A particle in a wavy disc with the harmonics 3 and 6

A hard wall follows (1.25ρ cos t, ρ sin t), with ρ = 1 + 0.1 cos 3t − 0.02 cos 6t. Bound the lowest eigenvalue λ of the continuum −∇² inside.

Bounds, including those on the sums u and v, are rounded outwards (lower ones down, upper ones up). Percentages come from the printed bounds.

The area is 1.2565π, so Faber–Krahn gives λ ≥ 4.602. In polar coordinates, these two sums solve −∇²ψ = k²ψ exactly, for k = 2.17 and 2.24:

u = J₀(2.17r) − 0.08 J₁(2.17r) cos θ + 0.31 J₂(2.17r) cos 2θ + 0.61 J₃(2.17r) cos 3θ + 0.29 J₄(2.17r) cos 4θ + 0.03 J₅(2.17r) cos 5θ − 9.5 J₆(2.17r) cos 6θ
v = J₀(2.24r) − 0.09 J₁(2.24r) cos θ + 0.28 J₂(2.24r) cos 2θ + 0.62 J₃(2.24r) cos 3θ + 0.23 J₄(2.24r) cos 4θ + 0.06 J₅(2.24r) cos 5θ − 7.9 J₆(2.24r) cos 6θ

Along the part of the wall that symmetry doesn't repeat, with each term rounded to four decimals and left out if that gives zero:

t | r, θ | u on the wall | v on the wall
0° | 1.350, 0.0° | −0.2352 − 0.0292 + 0.1501 + 0.1808 + 0.0356 + 0.0012 − 0.0953 = 0.0080 | −0.2681 − 0.0297 + 0.1362 + 0.1942 + 0.0311 + 0.0027 − 0.0939 = −0.0275
15° | 1.322, 12.1° | −0.2125 − 0.0302 + 0.1362 + 0.1403 + 0.0222 + 0.0005 − 0.0255 = 0.0310 | −0.2468 − 0.0311 + 0.1239 + 0.1510 + 0.0194 + 0.0012 − 0.0251 = −0.0075
30° | 1.216, 24.8° | −0.1151 − 0.0334 + 0.0931 + 0.0399 − 0.0041 − 0.0004 + 0.0463 = 0.0263 | −0.1532 − 0.0355 + 0.0856 + 0.0432 − 0.0036 − 0.0010 + 0.0458 = −0.0187
45° | 1.052, 38.7° | 0.0650 − 0.0339 + 0.0280 − 0.0473 − 0.0142 − 0.0004 + 0.0149 = 0.0121 | 0.0255 − 0.0372 + 0.0260 − 0.0516 − 0.0126 − 0.0009 + 0.0148 = −0.0360
60° | 0.940, 54.2° | 0.2012 − 0.0269 − 0.0353 − 0.0787 − 0.0085 − 0.0105 = 0.0413 | 0.1636 − 0.0299 − 0.0331 − 0.0864 − 0.0075 − 0.0104 = −0.0037
75° | 0.947, 71.5° | 0.1927 − 0.0145 − 0.0903 − 0.0693 + 0.0030 + 0.0002 − 0.0048 = 0.0170 | 0.1550 − 0.0162 − 0.0847 − 0.0760 + 0.0026 + 0.0006 − 0.0048 = −0.0235
90° | 1.020, 90.0° | 0.1029 − 0.1233 + 0.0141 + 0.0203 = 0.0140 | 0.0638 − 0.1151 + 0.0125 + 0.0202 = −0.0186
105° | 1.091, 108.5° | 0.0199 + 0.0134 − 0.1053 + 0.0966 + 0.0049 − 0.0005 − 0.0107 = 0.0183 | −0.0197 + 0.0146 − 0.0978 + 0.1054 + 0.0043 − 0.0011 − 0.0106 = −0.0049
120° | 1.153, 125.8° | −0.0499 + 0.0232 − 0.0436 + 0.1264 − 0.0172 − 0.0331 = 0.0058 | −0.0891 + 0.0250 − 0.0403 + 0.1374 − 0.0152 − 0.0328 = −0.0150
135° | 1.212, 141.3° | −0.1108 + 0.0289 + 0.0315 + 0.0644 − 0.0229 + 0.0007 + 0.0327 = 0.0245 | −0.1489 + 0.0307 + 0.0289 + 0.0697 − 0.0201 + 0.0016 + 0.0324 = −0.0057
150° | 1.216, 155.2° | −0.1151 + 0.0334 + 0.0931 − 0.0399 − 0.0041 + 0.0004 + 0.0463 = 0.0141 | −0.1532 + 0.0355 + 0.0856 − 0.0432 − 0.0036 + 0.0010 + 0.0458 = −0.0321
165° | 1.148, 167.9° | −0.0435 + 0.0391 + 0.1257 − 0.1056 + 0.0140 − 0.0003 − 0.0117 = 0.0177 | −0.0828 + 0.0421 + 0.1163 − 0.1148 + 0.0124 − 0.0007 − 0.0116 = −0.0391
180° | 1.100, 180.0° | 0.0093 + 0.0418 + 0.1329 − 0.1194 + 0.0183 − 0.0005 − 0.0310 = 0.0514 | −0.0303 + 0.0455 + 0.1234 − 0.1301 + 0.0162 − 0.0011 − 0.0308 = −0.0072

A fine grid with a bound on the second derivative proves u ≥ 0.0054 and v ≤ −0.0029 on the whole wall. As v(0) = 1, a nodal domain of v lies inside, so λ ≤ 2.24² = 5.0176. If u were negative somewhere inside, that nodal domain would have the level 2.17², and so by Faber–Krahn an area of at least 1.228π. For r ≤ 0.2, |Jₘ(x)| ≤ (x/2)ᵐ/m! gives u ≥ J₀(0.434) − 0.026 > 0. The remaining area 1.2165π is too small. So u is positive, and by Barta λ ≥ 2.17² = 4.7089. Linear programs for the coefficients, which must leave a margin for the gaps in the grid, give:

highest order | lower | upper | gap/upper | time
0 | 3.17 | 6.70 | 53% | 0.2 s
1 | 3.50 | 5.97 | 41% | 0.3 s
2 | 4.07 | 5.95 | 32% | 0.3 s
4 | 4.55 | 5.20 | 13% | 0.5 s
7 | 4.76 | 4.99 | 4.6% | 0.7 s
11 | 4.82 | 4.93 | 2.2% | 0.9 s
17 | 4.860 | 4.887 | 0.55% | 1.6 s

The best lower bound, 4.860, beats Faber–Krahn by 5.6%.